N-representability conditions along a potential curve: starting from two C–N π bonds and one lone pair of the molecule N#CCl

We compare three geometries.
A. The molecule CClN (SMILES N#CCl). It lies along z. Bond lengths in Å: N–C 1.14.
B. The molecule CClN, with its N–C bond stretched from 1.14 to 1.50 Å. It lies along z.
C. The molecule CClN, with its N–C bond stretched from 1.14 to 2.45 Å. It lies along z.

We keep 6 electrons in 5 atom-centred combinations of RHF/cc-pVDZ orbitals, and freeze the other 24. They are 1 = sp(N), 2 = px(N), 3 = px(C), 4 = py(N), 5 = py(C). At B, 1 = s(N). At C, 1 = s(N).

H = Σ h_pq E_pq + ½ Σ (pq|rs)(E_pq E_rs − δ_qr E_ps), where E_pq = a_p†a_q + b_p†b_q, and a and b annihilate up and down electrons. Our bounds are for this finite model, defined by these rounded integrals, with h_pq = h_qp, (pq|rs) = (qp|rs) = (rs|pq) and all others zero. All energies are in millihartree. H leaves out the nuclear repulsion and the frozen electrons' energy, which change with the geometry, so only the gaps can be compared between geometries. Each integral is given at A/B/C.
h11 = −3256/−3352/−3587, h22 = −3115/−2971/−3020, h33 = −2348/−2046/−1357, h44 = −3115/−2971/−3020, h55 = −2348/−2046/−1357, h23 = −192/−84/−13, h45 = −192/−84/−13
(11|11) = 765/738/681, (11|22) = 656/651/640, (11|33) = 324/280/204, (11|44) = 656/651/640, (11|55) = 324/280/204, (22|22) = 738/686/648, (22|33) = 384/316/204, (22|44) = 662/617/584, (22|55) = 374/310/202, (33|33) = 636/592/553, (33|44) = 374/310/202, (33|55) = 570/533/500, (44|44) = 738/686/648, (44|55) = 384/316/204, (55|55) = 636/592/553
(12|12) = 92/119/131, (13|13) = 5/2/0, (14|14) = 92/119/131, (15|15) = 5/2/0, (23|23) = 7/5/1, (24|24) = 38/34/32, (25|25) = 1/1/0, (34|34) = 1/1/0, (35|35) = 33/30/27, (45|45) = 7/5/1
(11|23) = −16/−13/−3, (11|45) = −16/−13/−3, (22|23) = −6/−7/−3, (22|45) = −6/−7/−2, (33|23) = −4/−10/−13, (33|45) = −4/−9/−11, (44|23) = −6/−7/−2, (44|45) = −6/−7/−3, (55|23) = −4/−9/−11, (55|45) = −4/−10/−13
(12|13) = −12/−7/−1, (14|15) = −12/−7/−1, (23|45) = 5/4/1, (24|35) = 5/3/1, (25|34) = 1/1/0, (25|35) = 0/0/−1, (34|35) = 0/0/−1

We want one set of conditions that bounds the energy E of the lowest singlet well at all three geometries. Which are needed where? The variational 2-RDM (two-electron reduced density matrix) lower bound, or bootstrap, is a semidefinite program. Its unknowns are the one- and two-body moments (expectation values), and it minimizes ⟨H⟩ under conditions that the true state meets. The moments that it finds, the minimizer, need not be those of any state. They can be taken real, and averaged over spin rotations and the changes of orbitals' signs that leave H unchanged. We start with the sum rules ⟨N⟩ = 6, ⟨E_pq N⟩ = 6⟨E_pq⟩ and ⟨S²⟩ = 0, and with ⟨O†O⟩ ≥ 0 for every O that removes two electrons (the P condition), adds two (Q) or moves one (G). At each step we try further conditions, going on to larger ones, up to a limit, if none gains much. We shortlist them by their results, and from that list keep the cheapest that lowers the largest gap at least two thirds as much as the best.

For orbital 1, say, α1 = a1†a1, β1 = b1†b1, α1′ = 1 − α1, n1 = E11, q1 = n1 − 1, S1 is its spin, and s1 projects on single occupation. Numbers are computed in floating point unless they are called proved. Proved bounds are rounded outwards. Unproved energies and gains can be off by 1 in their last digit, as we round them so that they add up. Working uses the printed numbers, an expectation value given without working uses the unrounded moments, and a 0 may be a small number rounded.

The upper bounds come from trial states. Their main configurations are given as the number of electrons in each orbital, with their weights rounded down.
At A, the lowest singlet eigenvector is at −10893.560, with 21111 39.7%, 21120 12.4%, 22011 12.4%, 20211 9.3%, 21102 9.3%, 20220 6.6%.
At B, the lowest singlet eigenvector is at −10457.550, with 21111 47.7%, 21120 15.0%, 22011 15.0%, 20220 5.6%, 22002 5.6%, 20211 4.5%.
At C, the lowest singlet eigenvector is at −10685.248, with 21120 46.8%, 22011 46.8%, 22020 3.0%, 21111 2.4%, 20220 0.38%, 22002 0.38%.

Step 1. P, Q and G leave gaps of 2.648, 6.948 and 0.434.

We look at A. We show a few of the moments, rounded, in units of 10⁻⁴. We mostly pick ones that differ a lot from the trial state's, or that a test below depends on.
moment | meaning | trial state | minimizer
s3 | px(C) singly occupied | 6164 | 6244
S2·S4 | spin correlation of px(N) and py(N) | 245 | 279
S2·S5 | spin correlation of px(N) and py(C) | −267 | −297
S3·S4 | spin correlation of px(C) and py(N) | −267 | −297
E21² | a pair from sp(N) to px(N) | −336 | −358
E41² | a pair from sp(N) to py(N) | −336 | −358
E21E31 | electrons from sp(N) to px(N) and from sp(N) to px(C) | 454 | 497
Against the trial state, the minimizer changes the terms of H that move no electrons by −6.31. Among the others, it saves most on moving a pair from sp(N) to px(N) (−0.21), then a pair from sp(N) to py(N) (−0.21), then two electrons from px(N) and py(N) to px(C) and py(C) (−0.17).

To find the numbered tests, we scan thousands of simple inequalities at the minimizer, and pick a few that it breaks, favouring short ones with a large estimated gain.

Erdahl's T1 condition is ⟨O†O + OO†⟩ ≥ 0 for any sum O of products of three annihilators. The three-body terms cancel.
(1) This tests the amplitude for moving an electron from px(N) to px(C) with the T1 operators u = a2a3b3, v = a1b1a3 and w = a1b1a2, writing (u,v) for ⟨u†v + vu†⟩.
(u,u) = ⟨α2α3β3 + α2′α3′β3′⟩ = ⟨1 − α2 − α3 − β3 + α2α3 + α2β3 + α3β3⟩ = 10000 − 5203 − 4817 − 4817 + 24 + 3123 + 1695 = 5
(v,v) = ⟨α1β1α3 + α1′β1′α3′⟩ = ⟨α3 + α1′β1′ − α1′α3 − β1′α3⟩ = 4817 + 40 − 24 − 24 = 4809
(w,w) = ⟨α1β1α2 + α1′β1′α2′⟩ = ⟨α2 + α1′β1′ − α1′α2 − β1′α2⟩ = 5203 + 40 − 36 − 35 = 5172
(u,v) = ⟨−a2†b3†b1a1⟩ = −248
(u,w) = ⟨a3†b3†b1a1⟩ = −187
(v,w) = ⟨a3†a2 − a3†a2α1′ − a3†a2β1′⟩ = 4678 − 2 − 0 = 4676
For O = 20u + 3v − 2w, (O,O) = 400(5) + 9(4809) + 4(5172) + 120(−248) − 80(−187) − 12(4676) = −4943, which is impossible. The trial state gives 2799.

We look at B.
moment | meaning | trial state | minimizer
s3 | px(C) singly occupied | 6739 | 6910
s5 | py(C) singly occupied | 6739 | 6910
S4·S5 | spin correlation of py(N) and py(C) | −4964 | −5083
E53² | a pair from px(C) to py(C) | −193 | −233
E32E54 | electrons from px(N) to px(C) and from py(N) to py(C) | 5458 | 4638
Against the trial state, the minimizer changes the terms of H that move no electrons by −15.21. Among the others, it saves most on moving two electrons from px(N) and py(N) to px(C) and py(C) (−0.55).

(2) This tests the amplitude for moving two electrons from s(N) to px(N) and px(C) with the T1 operators u = a2a3b3, v = b3a4a5 and w = a1b1a3.
(u,u) = ⟨α2α3β3 + α2′α3′β3′⟩ = ⟨1 − α2 − α3 − β3 + α2α3 + α2β3 + α3β3⟩ = 1
(v,v) = ⟨β3α4α5 + β3′α4′α5′⟩ = ⟨1 − β3 − α4 − α5 + β3α4 + β3α5 + α4α5⟩ = 67
(w,w) = ⟨α1β1α3 + α1′β1′α3′⟩ = ⟨α3 + α1′β1′ − α1′α3 − β1′α3⟩ = 4412
(u,v) = ⟨a4†a5†a3a2⟩ = −27
(u,w) = ⟨−a2†b3†b1a1⟩ = −206
(v,w) = 0
For O = 20u + 7v + w, (O,O) = 400(1) + 49(67) + 4412 + 280(−27) + 40(−206) + 14(0) = −7705, which is impossible. The trial state gives 1662. Mixing in 7705/9367 ≈ 82% of the trial state would repair it, so alone it can close at most that much of the gap.

We look at C.
moment | meaning | trial state | minimizer
S2·S5 | spin correlation of px(N) and py(C) | −18 | −51
S3·S4 | spin correlation of px(C) and py(N) | −18 | −51
S3·S5 | spin correlation of px(C) and py(C) | 17 | 42
E32 | an electron from px(N) to px(C) | 3821 | 3885
E54 | an electron from py(N) to py(C) | 3821 | 3885
Against the trial state, the minimizer changes the terms of H that move no electrons by +0.29. Among the others, it saves most on moving an electron from px(N) to px(C) (−0.35), then an electron from py(N) to py(C) (−0.35).

T2 is like T1, but for products of a creator followed by two annihilators. T2′ extends T2 by letting each of its two squares add its own single annihilators, on any of the same orbitals, to O. Braces limit O to some orbitals. Three sets in braces give the orbitals for each of O's three factors. Doublet or quartet limits O to that spin.
A condition's cost is its number of Lagrange multipliers: one for an equation or inequality, and r(r + 1)/2 for each spin block with r rows, which makes 1000 for P, Q and G. Its gain is the rise in the bound when we add it and solve again.
To search for good orbitals for a type of condition, we estimate the gains of many choices at one geometry, solve with up to three of the most promising, and list the best at that geometry. Other candidates may just take the orbitals of a numbered test. In all we solve with 18 conditions, and list 10.
condition | cost | gain at A | gain at B | gain at C | largest gap
(2) alone | 1 | 0.007 | 0.117 | 0.000 | 6.831
(2) with any coefficients | 6 | 0.010 | 0.151 | 0.000 | 6.797
T1 on {1,2,3} | 37 | 0.025 | 0.028 | 0.000 | 6.920
T1 on {1,4,5} | 37 | 0.025 | 0.028 | 0.000 | 6.920
T2 on {2,3}†{4,5}{4,5} | 39 | 0.077 | 0.529 | 0.000 | 6.419
quartet T1 | 55 | 0.000 | 0.000 | 0.000 | 6.948
T2′ on {1,2} | 81 | 0.000 | 0.001 | 0.000 | 6.947
T1 on {2,3,4,5} | 220 | 0.082 | 1.292 | 0.001 | 5.656
quartet T2 on {2,3,4,5} | 300 | 0.752 | 1.876 | 0.002 | 5.072
T2′ on {2,3}†{2,4,5}{2,4,5} | 372 | 0.113 | 0.934 | 0.000 | 6.014
We keep T1 on {2,3,4,5}, and the gaps become 2.566, 5.656 and 0.433.

Step 2. The largest gap is at B.
moment | meaning | trial state | minimizer
q3q5 | excess electrons in px(C) times excess electrons in py(C) | −991 | −1182
S2·S5 | spin correlation of px(N) and py(C) | −610 | −546
S3·S4 | spin correlation of px(C) and py(N) | −610 | −546
E21² | a pair from s(N) to px(N) | −202 | −251
E41E51 | electrons from s(N) to py(N) and from s(N) to py(C) | 365 | 472

(3) This tests the amplitude for moving two electrons from s(N) to py(N) and py(C) with the T1 operators u = a4a5b5, v = a2a3b5 and w = a1b1a5.
(u,u) = ⟨α4α5β5 + α4′α5′β5′⟩ = ⟨1 − α4 − α5 − β5 + α4α5 + α4β5 + α5β5⟩ = 12
(v,v) = ⟨α2α3β5 + α2′α3′β5′⟩ = ⟨1 − α2 − α3 − β5 + α2α3 + α2β5 + α3β5⟩ = 57
(w,w) = ⟨α1β1α5 + α1′β1′α5′⟩ = ⟨α5 + α1′β1′ − α1′α5 − β1′α5⟩ = 4405
(u,v) = ⟨a4†a5†a3a2⟩ = −25
(u,w) = ⟨−a4†b5†b1a1⟩ = −236
(v,w) = 0
For O = 20u + 8v + w, (O,O) = 400(12) + 64(57) + 4405 + 320(−25) + 40(−236) + 16(0) = −4587, which is impossible. The trial state gives 1655. So alone it can close at most 4587/6242 ≈ 73% of the gap.

We can ask that a few orbitals have a positive reduced density matrix, with only the electron numbers and spins that the other orbitals can complete. Its higher moments are new unknowns, shared with any other condition on those orbitals.
We solve with 20 conditions, and list 9.
condition | cost | gain at A | gain at B | gain at C | largest gap
(3) alone | 1 | 0.001 | 0.152 | 0.000 | 5.504
quartet T1 on {1,2,3,4} | 10 | 0.000 | 0.000 | 0.000 | 5.656
T2 on {2,4}†{5}{2,4} | 46 | 0.000 | 0.022 | 0.000 | 5.634
T2′ on {1,4} | 81 | 0.000 | 0.003 | 0.000 | 5.653
density matrix of {2,3,5} | 91 | 0.747 | 2.057 | 0.321 | 3.599
T1 on {5}{1,2,4}{1,3,5} | 120 | 0.001 | 0.155 | 0.001 | 5.501
T2′ on {4,5}†{2,3}{2,3} | 139 | 0.024 | 0.032 | 0.000 | 5.624
T1 on {1,2,3,5} | 220 | 0.013 | 0.060 | 0.000 | 5.596
T2′ on {2,4}†{2,4}{3,5} | 336 | 0.101 | 0.292 | 0.001 | 5.364
We keep the density matrix of {2,3,5}, and the gaps become 1.819, 3.599 and 0.112.

Step 3. The largest gap is at B.
moment | meaning | trial state | minimizer
q2q3 | excess electrons in px(N) times excess electrons in px(C) | −3220 | −3276
S3·S4 | spin correlation of px(C) and py(N) | −610 | −571
S4·S5 | spin correlation of py(N) and py(C) | −4964 | −5037
E21² | a pair from s(N) to px(N) | −202 | −253
E21E31 | electrons from s(N) to px(N) and from s(N) to px(C) | 365 | 467

(4) This tests the amplitude for moving two electrons from s(N) to px(N) and px(C) with the T1 operators u = a2a3b3, v = a1b1a3 and w = a2a5b5.
(u,u) = ⟨α2α3β3 + α2′α3′β3′⟩ = ⟨1 − α2 − α3 − β3 + α2α3 + α2β3 + α3β3⟩ = 12
(v,v) = ⟨α1β1α3 + α1′β1′α3′⟩ = ⟨α3 + α1′β1′ − α1′α3 − β1′α3⟩ = 4409
(w,w) = ⟨α2α5β5 + α2′α5′β5′⟩ = ⟨1 − α2 − α5 − β5 + α2α5 + α2β5 + α5β5⟩ = 2116
(u,v) = ⟨−a2†b3†b1a1⟩ = −233
(u,w) = ⟨a5†b5†b3a3⟩ = −104
(v,w) = 0
For O = 19u + v + w, (O,O) = 361(12) + 4409 + 2116 + 38(−233) + 38(−104) + 2(0) = −1949, which is impossible. The trial state gives 3252.

We solve with 21 conditions, and list 11.
condition | cost | gain at A | gain at B | gain at C | largest gap
quartet T1 | 55 | 0.000 | 0.000 | 0.000 | 3.599
T2′ on {1,4} | 81 | 0.022 | 0.005 | 0.000 | 3.594
T1 on {1,2}{3,5}{1,3,5} | 115 | 0.000 | 0.050 | 0.000 | 3.549
(4) for every choice of orbitals | 120 | 0.000 | 0.050 | 0.000 | 3.549
T1 on {1,2,3,5} | 220 | 0.060 | 0.092 | 0.000 | 3.507
T2 on {2,4,5}†{2,4}{2,5} | 276 | 0.168 | 0.153 | 0.000 | 3.446
T2′ on {2,5}†{2,4,5}{2,4,5} | 321 | 0.080 | 0.388 | 0.000 | 3.211
density matrix of {1,3,4,5} | 475 | 1.649 | 3.307 | 0.112 | 0.292
T2 on {2,3,4,5}†{3,4,5}{3,4,5} | 744 | 0.189 | 0.535 | 0.028 | 3.064
all of T1 | 875 | 0.398 | 0.346 | 0.000 | 3.253
T2′ on {2,4,5}†{2,5}{3,4,5} | 981 | 0.421 | 1.031 | 0.093 | 2.568
We keep the density matrix of {1,3,4,5}, and the gaps become 0.170, 0.292 and 0.000.

The non-parallelity error, the largest gap less the smallest, has gone from 6.514 to 0.292. For comparison, P, Q and G would leave 2.009, 5.170 and 0.430 with all of T1 at a cost of 875, or 0.658, 2.494 and 0.012 with all of T2′ at a cost of 10455.

For the conditions that we kept, the Lagrange multipliers write H as a constant plus terms with nonnegative expectation values (a sum-of-squares certificate, too long to print). Rounding them and the trial states, checking in exact arithmetic and rounding the result outwards proves −10893.731 ≤ E(A) ≤ −10893.559, −10457.842 ≤ E(B) ≤ −10457.550 and −10685.248 ≤ E(C) ≤ −10685.247.
Evaluating the certificate in the trial state shows where the remaining gap at B is, rounded so as to add up: 0.169 in Q, 0.038 in G, 0.073 in T1 on {2,3,4,5}, 0.005 in the density matrix of {2,3,5} and 0.007 in the density matrix of {1,3,4,5}. The other condition has under 0.001.